20 spin-polarized fermions on Haldane's sphere at 2l = 24 with dipolar repulsion

N = 20 spin-polarized fermions share the 25 orbitals of one Landau level on a sphere, a finite shell with l = 12. That is one flux quantum below the value 2l = (5/4) N of the conjugate Laughlin ν = 4/5 state. With n_m the number of pairs of angular momentum 2l − m (m odd), and Haldane's pseudopotentials V_m as coefficients,
H = 2.4484 n₁ + 0.3263 n₃ + 0.1527 n₅ + 0.0965 n₇ + 0.0703 n₉ + 0.0558 n₁₁ + 0.0469 n₁₃ + 0.0411 n₁₅ + 0.0372 n₁₇ + 0.0346 n₁₉ + 0.033 n₂₁ + 0.0322 n₂₃.
These are the rounded values for 10/r³ in the n = 0 Landau level, with r the chord in magnetic lengths ℓ and radius √12. There is no neutralizing background. Bound the ground-state energy E.

Bounds are rounded outwards (lower ones down, upper ones up), and the certificate's constant down. Gaps come from the printed numbers.

The 12 numbers n_m ≥ 0 sum to 190. Spread evenly over the pair states they give 91.992, the mean energy of all 53,130 states. The occupations 0111111111100011111111110 of the L_z orbitals give E ≤ 88.615. An unrestricted determinant (0.3 s) gives E ≤ 88.128. The best vector in 1,394 occupation states (0.9 s) gives E ≤ 87.978. Gaps to the best upper bound are given as shares of the 4.014 gained below that mean.

Minimizing ⟨H⟩ over mean n_m, under conditions that every state obeys, bounds E from below. The rank-k density multipole has the square G_k = 20 + 2 Σ R_k(m) n_m ≥ 0, where the 6j symbol in R_k(m) = 25(−1)^m{12 12 24−m; 12 12 k} makes it a polynomial in x = (24 − m)(25 − m)/312 − 1: R₁ = x, R₂ = (312 x² + x − 104)/207. The five holes form h_m = n_m − (3/5) w_m ≥ 0 pairs in a channel of w_m states, so n₁ ≥ 141/5, n₃ ≥ 129/5, n₅ ≥ 117/5 and so on.
With G₁ alone, the minimum 17.549 has n₇ = 160 and n₉ = 30, where R₁ ≈ −0.019, −0.231 and G₁ = 0. Dually, with rounded multipliers, every V_m ≥ 0.0988 + 0.1239 R₁, and Σ R_k n_m ≥ −10, so E ≥ 190·0.0988 − 10·0.1239 ≥ 17.533.
With G₁ and G₂ alone, the minimum 26.879 has n₃ ≈ 20.21, n₅ ≈ 122.98 and n₂₃ ≈ 46.82, where R₂ ≈ −0.152, −0.430, 0.981 and G₁ = G₂ = 0. Dually, again with rounded multipliers, every V_m ≥ 0.1754 + 0.3934 R₁ + 0.2525 R₂, so E ≥ 190·0.1754 − 10·0.6459 ≥ 26.867.
With G₁, …, G₃ alone, the minimum 37.134 has n₁ ≈ 0.679, n₃ ≈ 95.54, n₁₃ ≈ 76.30 and n₁₅ ≈ 17.48, where R₃ ≈ 0, −0.449, 0.391, 0.173 and G₁ = G₂ = G₃ = 0.
With G₁, …, G₄ alone, the minimum 66.064 has n₁ ≈ 15.99, n₃ ≈ 64.15, n₉ ≈ 20.94, n₁₁ ≈ 69.38 and n₂₃ ≈ 19.53, where R₄ ≈ −0.298, −0.287, 0.202, −0.134, 0.936 and G₁ = G₂ = G₃ = G₄ = 0.
Each row gives the bound, and the multipole that its minimum violates most, both from unrounded n_m.
conditions | E ≥ | gap | worst multipole | time
G_k, k ≤ 1 | 17.549 | 1755% | G₂ = −166 | <1 ms
G_k, k ≤ 2 | 26.879 | 1522% | G₃ = −165 | <1 ms
G_k, k ≤ 3 | 37.134 | 1267% | G₄ = −109 | 1 ms
G_k, k ≤ 4 | 66.064 | 546% | G₁₁ = −70 | 2 ms
G_k, k ≤ 5 | 74.329 | 340% | G₉ = −50 | 2 ms
G_k, k ≤ 6 | 75.129 | 320% | G₉ = −57 | 3 ms
G_k, k ≤ 8 | 75.129 | 320% | G₉ = −57 | 3 ms
G_k, k ≤ 10 | 75.958 | 299% | G₁₁ = −68 | 4 ms
G_k, k ≤ 12 | 77.880 | 252% | G₁₃ = −12 | 5 ms
G_k, k ≤ 16 | 78.730 | 230% | G₂₁ = −2.9 | 9 ms
G_k, k ≤ 20 | 78.730 | 230% | G₂₁ = −2.9 | 10 ms
G_k, k ≤ 24 | 78.854 | 227% | all ≥ 0 | 10 ms
all G_k, holes | 87.913 | 1.6% | all ≥ 0 | 30 ms

A rounded certificate for the full linear program subtracts
0.06926 G₁ + 0.02454 G₂ + 0.00118 G₅ + 2.19979 h₁ + 0.14312 h₃ + 0.01897 h₅ + 0.00224 h₁₁ + 0.00298 h₁₃ + 0.0023 h₁₅ + 0.00117 h₁₇ + 0.00033 h₁₉
from H, leaving the constant 64.387212 and pair energies ≥ 0.123815. So E ≥ 190·0.123815 + 64.387212 ≥ 87.912. The best trial state's excess of 0.066 over that sits, by unrounded values, in h₅ (47%), G₂ (30%), G₅ (8%), G₁ (4%) and h₁₁ (3%), with the other 8% in smaller terms. The unrounded certificate, which isn't printed, proves the stronger 87.913.

For cubic O, O†O + OO† has no three-body part, so it constrains the n_m too. Its positivity for O = a†a†a† (T1: 31 blocks up to 4×4, 60 ms) leaves the bound as it is. Adding O = a†a†a (T2: 35 blocks up to 12×12, 0.2 s) gives 87.939 (gap 0.97%). In all, 87.939 ≤ E ≤ 87.978, with the lower bound from the run with T2, whose own certificate isn't printed.

The mean n_m for m ≤ 19 at each optimum, and the structure factor from all the unrounded n_m (uncertified):
m | x | spread evenly | linear program | + T1, T2 | best trial
1 | 0.77 | 29.77 | 28.20 | 28.20 | 28.20
3 | 0.48 | 27.23 | 25.80 | 25.80 | 25.80
5 | 0.22 | 24.70 | 23.40 | 23.87 | 24.99
7 | −0.02 | 22.17 | 25.50 | 25.79 | 24.24
9 | −0.23 | 19.63 | 22.58 | 20.77 | 20.29
11 | −0.42 | 17.10 | 16.20 | 16.89 | 17.17
13 | −0.58 | 14.57 | 13.80 | 13.80 | 14.43
15 | −0.71 | 12.03 | 11.40 | 11.48 | 11.87
17 | −0.82 | 9.50 | 9.00 | 9.39 | 9.42
19 | −0.90 | 6.97 | 6.60 | 7.21 | 7.03
G_k/20 for k = 1, …, 12, linear program: 0, 0, 0.25, 0.63, 0, 0.19, 0.27, 0.44, 0.12, 0.22, 0.24, 0.31.
+ T1, T2: 0.00, 0.02, 0.24, 0.54, 0.14, 0.11, 0.29, 0.34, 0.25, 0.18, 0.21, 0.30.
Best trial: 0.002, 0.04, 0.26, 0.42, 0.23, 0.18, 0.23, 0.29, 0.27, 0.24, 0.24, 0.27.

Adding ⟨H⟩ ≤ 87.978 and extremizing each quantity proves that every ground state has 28.20 ≤ ⟨n₁⟩ ≤ 28.22, 25.80 ≤ ⟨n₃⟩ ≤ 26.14, 5.36 ≤ ⟨G₄⟩ ≤ 13.38 and G₁ ≤ 0.468. As L(L + 1) = 156 G₁, its angular momentum is L ≤ 8, out of a possible 50.